Exactly solvable pieces for the spin-5/2 Heisenberg model on a modulated square lattice, J = (−1, 2/3, 1)

Spins 5/2 sit on an infinite square lattice with a periodic pattern of couplings. Its 2D cell has eight sites (A1, A2, B1 to B4, C1, C2), and B1(0,−1) is B1 shifted by (0,−1) cells. Each cell's 16 bonds form three symmetry classes:
class 1, J₁ = −1: A1–B3, A1–B4, A2–B1(0,−1), A2–B2 (making three-site paths)
class 2, J₂ = 2/3: B1–C1, B1–C2, B2–C1, B2–C2(1,−1), B3–C1, B3–C2(0,−1), B4–C1(−1,0), B4–C2 (making a connected net)
class 3, J₃ = 1: A1–B1, A1–B2(−1,0), A2–B3, A2–B4(1,−1) (making three-site paths)
H = Σ J Sᵢ·Sⱼ counts each bond once, with ħ = 1. Bound the ground-state energy per site, e.

Decimal bounds are rounded outwards (lower ones down, upper ones up). Gaps and percentages come from the printed numbers.

Let cₖ be the mean of ⟨S·S⟩ over class k. The classes have 1/2, 1 and 1/2 bonds per site, so e = −(1/2)c₁ + (2/3)c₂ + (1/2)c₃. An operator inequality on a small piece, averaged over its symmetry copies, constrains c₁, c₂ and c₃ in any state. Minimizing e under such constraints gives a lower bound. A piece's sites are numbered as listed, and a sum of spins shares its letter with its quantum number.

Single bonds allow −35/4 ≤ c₁, c₂, c₃ ≤ 25/4, so e ≥ −40/3, with the optimum c = (25/4, −35/4, −35/4).

Stars.
(a) On the two-arm star {A1, B1, B2(−1,0)}, K = S₂+S₃ and T = S₁+K give S₁·K = (1/2)T(T+1) − (1/2)K(K+1) − 35/8, with minimum −15 at (K, T) = (5, 5/2) (next −25/2 at (4, 3/2), then −23/2 at (5, 7/2)). Its two bonds of class 3 give 2c₃ ≥ −15, which the last optimum's −35/2 violates.
(b) On the three-arm star {B1, A1, C1, C2}, K = S₂+S₃+S₄ and T = S₁+K give S₁·K = (1/2)T(T+1) − (1/2)K(K+1) − 35/8, with minimum −85/4 at (K, T) = (15/2, 5) (next −75/4 at (13/2, 4), then −65/4 at (11/2, 3)). Its bonds 1–3, 1–4 (class 2) and 1–2 (class 3) give 2c₂ + c₃ ≥ −85/4, which the last optimum's −105/4 violates.
By c₁ ≤ 25/4, (a) and (b), e = (1/2)(−c₁) + (1/12)(2c₃) + (1/3)(2c₂ + c₃) ≥ −25/8 − 5/4 − 85/12 = −275/24, now at c = (25/4, −55/8, −15/2).

Complete multipartite pieces gain nothing, as c = (25/4, −55/8, −15/2) still satisfies the one inequality kept for these pieces: c₁ + 2c₂ + c₃ ≥ −30, from equal weights on the square {A1, C1, B1, B3} (opposite corners first).

Trial states give upper bounds.
Point the spins in a plane, with A1 at 0°, A2 at 180°, B1 at 150°, B2 at 150°, B3 at 30°, B4 at 30°, C1 at 270°, C2 at 270° in every cell. Then c₁ = (25/4)cos 30°, c₂ = (25/4)cos 120° and c₃ = (25/4)cos 150°, so e ≤ −7.4959.
Put A2, B1 and B2 down and A1, B3, B4, C1 and C2 up in every cell. Then 0 of 4, 4 of 8 and 4 of 4 bonds are antiparallel, so c = (25/4, 0, −25/4) and e ≤ −25/4 = −6.25.
On each antiparallel bond, with i up and j down, now apply exp(−2iθ SˣᵢSʸⱼ), and write s = sin θ, u = cos θ. These gates commute, and a partner of spin S shortens a site's mean spin by u^(2S). Summing 2S over a site's partners gives m = 10 (A1, A2, C1, C2), 15 (B1, B2) and 5 (B3, B4). With g = uᵐ⁻¹, a gated bond's ⟨S·S⟩ is multiplied by gᵢgⱼ + s(gᵢ + gⱼ), and any other's by u^(2S) for each partner that its ends don't share:
  c₁ = (25/8)u¹⁵ + (25/8)u²⁵
  c₂ = (25/8)u¹⁵ − (25/8)u²³ − (25/8)su⁹ − (25/8)su¹⁴
  c₃ = −(25/8)u¹³ − (25/8)u²³ − (25/8)su⁴ − (25/4)su⁹ − (25/8)su¹⁴
At s = 0.07, c ≈ (5.9509, −0.3667, −6.8361) and e ≤ −6.6379.

Each row keeps the pieces above it, except in the last column. Gaps run from the exact fractions above to the −7.4959 of the coplanar state, relative to its magnitude.
pieces added | inequalities kept for these pieces (the strongest for each left side) | e ≥ | gap | e ≥ from these and single bonds
single bonds | 6 | −13.3334 | 78% | −13.3334
stars | 12 | −11.4584 | 53% | −11.4584
complete multipartite pieces | 1 | −11.4584 | 53% | −13.3334
Of the inequalities kept in all rows together, ten aren't printed above, as no bound in the table needs them.

So −11.4584 ≤ e ≤ −7.4959. The coplanar state, with c ≈ (5.41266, −3.125, −5.41266), leaves slack 0.8373 in c₁ ≤ 25/4, 4.1747 in (a) and 9.5873 in (b). Multiplied by 1/2, 1/12 and 1/3, that is 11%, 9% and 81% of the gap of 3.9625 (101% in all, owing to rounding). With e ≤ −7.4959, single bonds and the lettered inequalities force c₁ ≥ −1.675; c₂ ≤ −0.931; −7.500 ≤ c₃ ≤ 2.925.